Bose–Hubbard model on the lattice of corner-sharing octahedra at fixed chemical potential: moment bootstrap

Each site of the infinite lattice of corner-sharing octahedra (the anion sites of a cubic perovskite) holds any number of bosons, n = b†b. A site has 8 neighbours.
H = −Σ_⟨ij⟩ (b_i†b_j + h.c.) + 30 Σ n_i(n_i − 1) − 60 Σ n_i.
Bound e, the lowest energy per site over all particle numbers.

Bounds and proved ranges are rounded outwards (lower ends down, upper ends up). Gaps come from the rounded bounds.

For a first lower bound, dropping (b_i − b_j)†(b_i − b_j) ≥ 0 from every bond leaves 30n(n − 1) − 68n on each site. For n = 0, 1, 2, … this convex function starts 0, −68, −76, −24, 88, so e ≥ −76.

Trial states give the upper bounds −65.19 from a mean-field product with ⟨n⟩ = 1.55 and |⟨b⟩| = 0.90; −65.25 from a product of clusters of 4 sites.

The bootstrap works with the moments of a large periodic lattice's ground state, which stays a ground state when averaged over the space group, complex conjugation and the global phase. Let 1 be a neighbour of site 0, and average over the choices. Then
e = −60⟨n⟩ + 30⟨b†²b²⟩ − 8⟨b₀†b₁⟩.
Minimizing this under constraints that the ground state obeys gives a lower bound. For any operators O, the matrix ⟨O†O′⟩ is positive (positivity), and ⟨[H, O]⟩ = 0 (stationarity). As no O can lower the energy, the matrix G(O, O′) = ½⟨O†[H, O′] + O′†[H, O]⟩ is positive too (stability). For example,
G(b, b) = 60⟨n⟩ − 60⟨b†²b²⟩ + 8⟨b₀†b₁⟩
G(b†, b†) = −60 + 60⟨n⟩ + 60⟨b†²b²⟩ − 8⟨b₀†b₁⟩
G(n, n) = 8⟨b₀†b₁⟩
G(b², b²) = 60⟨b†²b²⟩ − 120⟨b†³b³⟩ + 16⟨b₀†²b₀b₁⟩
G(b†b², b†b²) = −120⟨b†³b³⟩ − 60⟨b†⁴b⁴⟩ + 16⟨b₀†²b₀b₁⟩ + 8⟨b₀†³b₀²b₁⟩
G(b†², b†²) = −120 + 480⟨n⟩ + 660⟨b†²b²⟩ + 120⟨b†³b³⟩ − 32⟨b₀†b₁⟩ − 16⟨b₀†²b₀b₁⟩
G(b, b†b²) = −60⟨b†³b³⟩ + 8⟨b₀†²b₀b₁⟩

The first rung is positivity for the operators 1, b₀², b₀³, and b, b† and n on site 0 and its 8 neighbours. Later rungs add stationarity and stability, which grow with the moments in use, and these groups of operators with their adjoints (not counting any that the first rung has):
hops (16 operators): b_i†b_j, n_j on bonds at site 0
cubics (82 operators): b_i, n_i b_i, n_i b_j, b_i†b_j² on the hops' bonds
pairs (33 operators): b_i², b_i b_j there
quartics (49 operators): b_i†²b_i², b_i†²b_i b_j, n_i n_j there
integers: ⟨O†(n₀ − m)(n₀ − m − 1)O′⟩ is positive, for m = 0…3 and O of degree 2 or less
Each dual certificate is checked in interval arithmetic. Its residual is controlled by a priori bounds ⟨b†ᵏbᵏ⟩ ≤ 2.2, 2.5, 1.7, 0.44, … for k = 1, 2, …, which follow from G(bᵏ, bᵏ) ≥ 0.

Each row keeps the earlier constraints. Where there was a choice, the first column shows the gap that each candidate would leave, and the best was taken. Gaps to −65.25 are relative to the size of the best trial state's hopping energy, which is 6.53.
gap if added | added | moments | largest matrix | e ≥ | gap | seconds (other candidates excluded)
– | first rung | 13 | 10 | −80.04 | 226% | 0.04
– | stationarity and stability | 23 | 10 | −80.04 | 226% | 0.04
hops 66%, cubics 100%, pairs 226%, quartics 82%, integers 164% | hops | 129 | 26 | −69.59 | 66% | 0.1
cubics 64%, pairs 66%, quartics 19%, integers 66%* | quartics | 346 | 75 | −66.52 | 19% | 0.8
cubics 19%, pairs 19%, integers 16% | integers | 346 | 75 | −66.30 | 16% | 0.9
cubics 15%, pairs 16% | cubics | 990 | 75 | −66.26 | 15% | 7
– | pairs | 990 | 75 | −66.25 | 15% | 8
The last rung has 51 stationarity equations. Its gap is 64%* without quartics, 49% without stability, 22% without hops, 19% without integers, 16% without cubics and still 15% without pairs or without stationarity. An asterisk means that the solver stalled short of the optimum, and the entry is the best that was certified with those constraints or some of them.

Some optimal moments of the first and last rungs follow. They are uncertified, and quantities at an optimum use their unrounded values. Extremizing a moment on the last rung, with the energy held below the best trial state's, proves a range for it. A dash marks a first-rung moment that isn't in e, or a range that wasn't calculated.
moment | first rung | last rung | proved range
⟨n⟩ | 1.63 | 1.59 | 1.35 to 1.78
⟨b†²b²⟩ | 1.03 | 1.21 | 0.74 to 1.60
⟨b₀†b₁⟩ | 1.63 | 0.93 | 0.72 to 1.01
⟨n₀n₁⟩ | – | 2.468 | –
⟨b†³b³⟩ | – | 0.107 | –
At the last optimum, G(b, b†b²)² ≤ G(b, b) G(b†b², b†b²) reads 2.07² ≤ 29.9 × 4.13. The density is strictly between 1 and 2, which excludes a Mott insulator of integer filling. In all, −66.25 ≤ e ≤ −65.25. Fitted to the last rung's moments, the operator A ≈ b₀ + 3.32n₀b₀ − 1.03 Σ_j b_j + 0.44n₀ Σ_j b_j − 0.2 Σ_j n_j b_j has ⟨A†A⟩ = 0.034 before rounding, against 1.6 for its first term alone, so its square is a nearly tight constraint.

With stationarity, stability, hops, quartics and integers added, at other chemical potentials:
coefficient of Σ n | e ≥ | trial state's e | ⟨n⟩
−30 | −30.46 | −30.26 | 0.983 to 1.020
−45 | −45.85 | −45.31 | 0.99 to 1.32
−75 | −93.00 | −91.34 | 1.67 to 2.07
−90 | −122.56 | −120.86 | 1.87 to 2.25